(s + d)⊗h pseudo-Jahn–Teller model with a state-dependent frequency and anharmonicity: bounds on ⟨N⟩

A level |s⟩ (σz = −1) and five degenerate levels |i⟩ (σz = +1) are mixed by five degenerate vibrations aᵢ. Their number of quanta, N = Σaᵢ†aᵢ, has no cut-off, and in units of one quantum
H = N + 0.1σz + 0.5σzN + 0.05N(N − 1) + Σᵢ(|s⟩⟨i| + |i⟩⟨s|)(aᵢ + aᵢ†).
Enclose ⟨N⟩ in the lowest of the states that H connects to |s⟩ with no quanta.

Bounds are rounded outwards (lower ones down, upper ones up), and pivots are rounded down. Widths come from the printed numbers.

Rotations and reflections leave one state for each N: (Σaᵢ†²)ʲ on the starting state for N = 2j, and Σaᵢ†|i⟩⟨s| on that for N = 2j+1. Raising an |s⟩ state gives Σaᵢaᵢ† = N + 5 as the squared norm, and lowering it gives N. In this chain d(n) = ⟨n|H|n⟩ and β(n) = ⟨n−1|H|n⟩², counting sites from 0.
d(2j) = 2j − 0.1 − 0.5(2j) + 0.05(2j)(2j−1) = 0.2j² + 0.9j − 0.1, β(2j) = 2j.
d(2j+1) = (2j+1) + 0.1 + 0.5(2j+1) + 0.05(2j+1)(2j) = 0.2j² + 3.1j + 1.6, β(2j+1) = 2j+5.
Thus d = −0.1, 1.6, 1, 4.9, 2.5, 8.6, 4.4, 12.7, … and β = 0, 5, 2, 7, 4, 9, 6, 11, ….

The lowest state is a trial state for H + εN, whose lowest level therefore obeys E(ε) ≤ E(0) + ε⟨N⟩. So E(0) is needed from above, and E(±ε) from below. The state ψ = (200, −174, 133, −60, 33, −10, 4, −1) has Σψ² = 92771 and Σdψ² = −4000 + 48441.6 + 17689 + 17640 + 2722.5 + 860 + 70.4 + 12.7 = 83436.2, and the links subtract 2(34800√5 + 23142√2 + 7980√7 + 1980√4 + 330√9 + 40√6 + 4√11) ≥ 273434.4, so ⟨H⟩ ≤ (83436.2 − 273434.4)/92771 ≤ −2.048. Its own value of N, (30276 + 35378 + 10800 + 4356 + 500 + 96 + 7)/92771 ≈ 0.878, is no bound.

For ε = 0.05, d(2j) = 0.2j² + j − 0.1 and d(2j+1) = 0.2j² + 3.2j + 1.65. For any weight q > 0, a link can lower the energy by at most qψ(n)² + (β/q)ψ(n−1)², by a completed square. So H ≥ diag R, with R(n) = d(n) − q(n) − β(n+1)/q(n+1) and q(0) = 0. The weights q(2j) = 0.8(2j) and q(2j+1) = 0.8(2j+5) give
R(2j) = 0.2j² + j − 0.1 − 0.8(2j) − 1.25 = 0.2j² − 0.6j − 1.35,
R(2j+1) = 0.2j² + 3.2j + 1.65 − 0.8(2j+5) − 1.25 = 0.2j² + 1.6j − 3.6.
Beyond site 7, R(n) ≥ R(8) = −0.55 ≥ x = −2.0056, so there the pivots of H − x, eliminated inwards by p(n) = d(n) − x − β(n+1)/p(n+1), are at least q(n). From q(8) = 6.4, rounding down:
p(7): 15.0556 − 8/6.4 → 13.8056
p(6): 6.7056 − 11/13.8056 → 5.9088
p(5): 10.8556 − 6/5.9088 → 9.8401
p(4): 4.7056 − 9/9.8401 → 3.7909
p(3): 7.0556 − 4/3.7909 → 6.0004
p(2): 3.1056 − 7/6.0004 → 1.939
p(1): 3.6556 − 2/1.939 → 2.6241
p(0): 1.9056 − 5/2.6241 → 0.0001
All are positive, so E(0.05) ≥ −2.0056.

For ε = −0.05, d(2j) = 0.2j² + 0.8j − 0.1 and d(2j+1) = 0.2j² + 3j + 1.55. The same q gives R(2j) = 0.2j² − 0.8j − 1.35 and R(2j+1) = 0.2j² + 1.4j − 3.7. Beyond site 7, R(n) ≥ R(8) = −1.35 ≥ x = −2.0939, and from q(8) = 6.4:
p(7): 14.4439 − 8/6.4 → 13.1939
p(6): 6.1939 − 11/13.1939 → 5.3601
p(5): 10.4439 − 6/5.3601 → 9.3245
p(4): 4.3939 − 9/9.3245 → 3.4287
p(3): 6.8439 − 4/3.4287 → 5.6772
p(2): 2.9939 − 7/5.6772 → 1.7608
p(1): 3.6439 − 2/1.7608 → 2.508
p(0): 1.9939 − 5/2.508 → 0.0002
So E(−0.05) ≥ −2.0939.

Hence ⟨N⟩ ≥ (−2.0056 + 2.048)/0.05 = 0.848 and ⟨N⟩ ≤ (−2.048 + 2.0939)/0.05 = 0.918. With more digits in the energies, and ⟨N⟩ ≈ 0.881 as the scale:
last site kept | ε | lower | upper | width/⟨N⟩
3 | ±0.1 | 0.39 | 3.37 | 3.4
3 | ±0.01 | −3.23 | 4.93 | 9.3
3 | ±0.001 | −39.9 | 41.6 | 93
7 | ±0.1 | 0.82 | 0.95 | 0.15
7 | ±0.01 | 0.873 | 0.889 | 0.018
7 | ±0.001 | 0.865 | 0.897 | 0.036
11 | ±0.1 | 0.82 | 0.95 | 0.15
11 | ±0.01 | 0.875 | 0.888 | 0.015
11 | ±0.001 | 0.8805 | 0.8818 | 0.0015

The curvature −E″(0) ≈ 1.2 adds about 1.2|ε| to the width at small ε, while errors in the energies are divided by |ε|. From the row with last site 11 and ε = ±0.001, 0.8805 ≤ ⟨N⟩ ≤ 0.8818.